Three different atoms in a one-dimensional trap

Atoms A, B and C of masses 2, 1 and 1 move on a continuous line, each in a harmonic trap with ħ = ω = 1. Pairs repel by gδ(x − x′), with g(AB) = 3, g(AC) = 5 and g(BC) = 0.5. E is the lowest level of even parity of the internal motion, without the centre of mass's ½.

Bounds are rounded outwards (lower ones down, upper ones up). Gaps come from the printed numbers.

In mass-scaled coordinates this is a plane oscillator, where a pair of reduced mass μ makes a δ line of strength γ = g√μ: 3√(2/3) = 2.4495 for AB, 5√(2/3) = 4.0825 for AC and 0.5√(1/2) = 0.35355 for BC. Each ordering fills a wedge of angle φ, with cos²φ = (2/3) × (2/3)/2² = 1/9 (70.529°) for BAC, cos²φ = (2/3) × (1/2)/1² = 1/3 (54.736°) for ABC and cos²φ = (2/3) × (1/2)/1² = 1/3 (54.736°) for ACB. Free levels are 1, 3, 3, 3, 5, 5, 5, 5, …, and hard cores on all three pairs give 1 + 180°/70.529° in BAC, so 1 ≤ E ≤ 3.553.

In the free state with (0, 0) quanta along and across AB, √π V = 2.4495 + 4.0825 + 0.35355 ≈ 6.886, so first order estimates 1 + 6.886/√π = 4.885, beyond even the hard-core value.

Weinstein weakens each line by letting it act on only n Hermite modes. With G their free resolvent, each negative eigenvalue of 1/γ + G(ε) is a level lifted above ε. Take ε = 2.2 and the mode exp(−x²/2), which leaves 1.7 for the motion across. On one line G = Γ(−0.6)/2Γ(−0.1) = 0.1730. Between lines √π G = Σⱼ C(2j, j) 4⁻ʲ cos²ʲφ/(2j + 1 − ε):
AB and AC: −1/1.2 + (1/18)/0.8 + (1/216)/2.8 + (5/11664)/4.8 + 4.17×10⁻⁵/6.8 + …, so the whole series gives G = −0.4300
AB and BC: −1/1.2 + (1/6)/0.8 + (1/24)/2.8 + (5/432)/4.8 + (35/10368)/6.8 + …, so G = −0.3425
AC and BC: −1/1.2 + (1/6)/0.8 + (1/24)/2.8 + (5/432)/4.8 + (35/10368)/6.8 + …, so G = −0.3425.
On AB, AC and BC, 1/γ + G = [[0.4082 + 0.1730, −0.4300, −0.3425], [−0.4300, 0.2449 + 0.1730, −0.3425], [−0.3425, −0.3425, 2.8284 + 0.1730]], with eigenvalues −0.015, 0.936 and 3.08. Of one free level under 2.2, none can stay, so E ≥ 2.2. At 2.25, [[0.626, −0.409, −0.316], [−0.409, 0.462, −0.316], [−0.316, −0.316, 3.046]] lifts zero of one, too few.

Rayleigh–Ritz with polynomials in each wedge's polar coordinates gives upper bounds. Gaps are relative to the shift from 1, about 1.49.
n | trial functions | lower | upper | gap | time
1 | 7 | 2.20 | 2.56 | 24% | 0.13 s
2 | 19 | 2.464 | 2.495 | 2.1% | 0.14 s
4 | 61 | 2.4885 | 2.4940 | 0.37% | 0.18 s
8 | 127 | 2.4925 | 2.4939 | 0.094% | 0.27 s
16 | 271 | 2.49348 | 2.49389 | 0.028% | 0.52 s
32 | 433 | 2.49375 | 2.49389 | 0.0094% | 1.2 s
So 2.49375 ≤ E ≤ 2.49389. Eight modes give 1.885 without AB (whose trial ⟨V⟩ is 0.221), 1.776 without AC (whose trial ⟨V⟩ is 0.172) and 2.296 without BC (whose trial ⟨V⟩ is 0.167).

The same methods enclose the other low levels of this symmetry.
level | free | bounds (lower at n = 8) | all cores hard
second | 3 | [3.277242, 3.277289] | 1 + 180°/54.736° ≈ 4.289 in ABC
third | 3 | [3.955360, 3.955363] | 1 + 180°/54.736° ≈ 4.289 in ACB
fourth | 3 | [4.3667, 4.3707] | 3 + 180°/70.529° ≈ 5.552 in BAC
fifth | 5 | [5.24565, 5.24577] | 1 + 360°/70.529° ≈ 6.104 in BAC
sixth | 5 | [5.549214, 5.549222] | 3 + 180°/54.736° ≈ 6.289 in ABC

Scaling all couplings:
g(AB), g(AC), g(BC) | lower at n = 16 | upper
0.3, 0.5, 0.05 | 1.339790 | 1.339804
1.5, 2.5, 0.25 | 2.09187 | 2.09215
6, 10, 1 | 2.86999 | 2.87035
30, 50, 5 | 3.496014 | 3.496048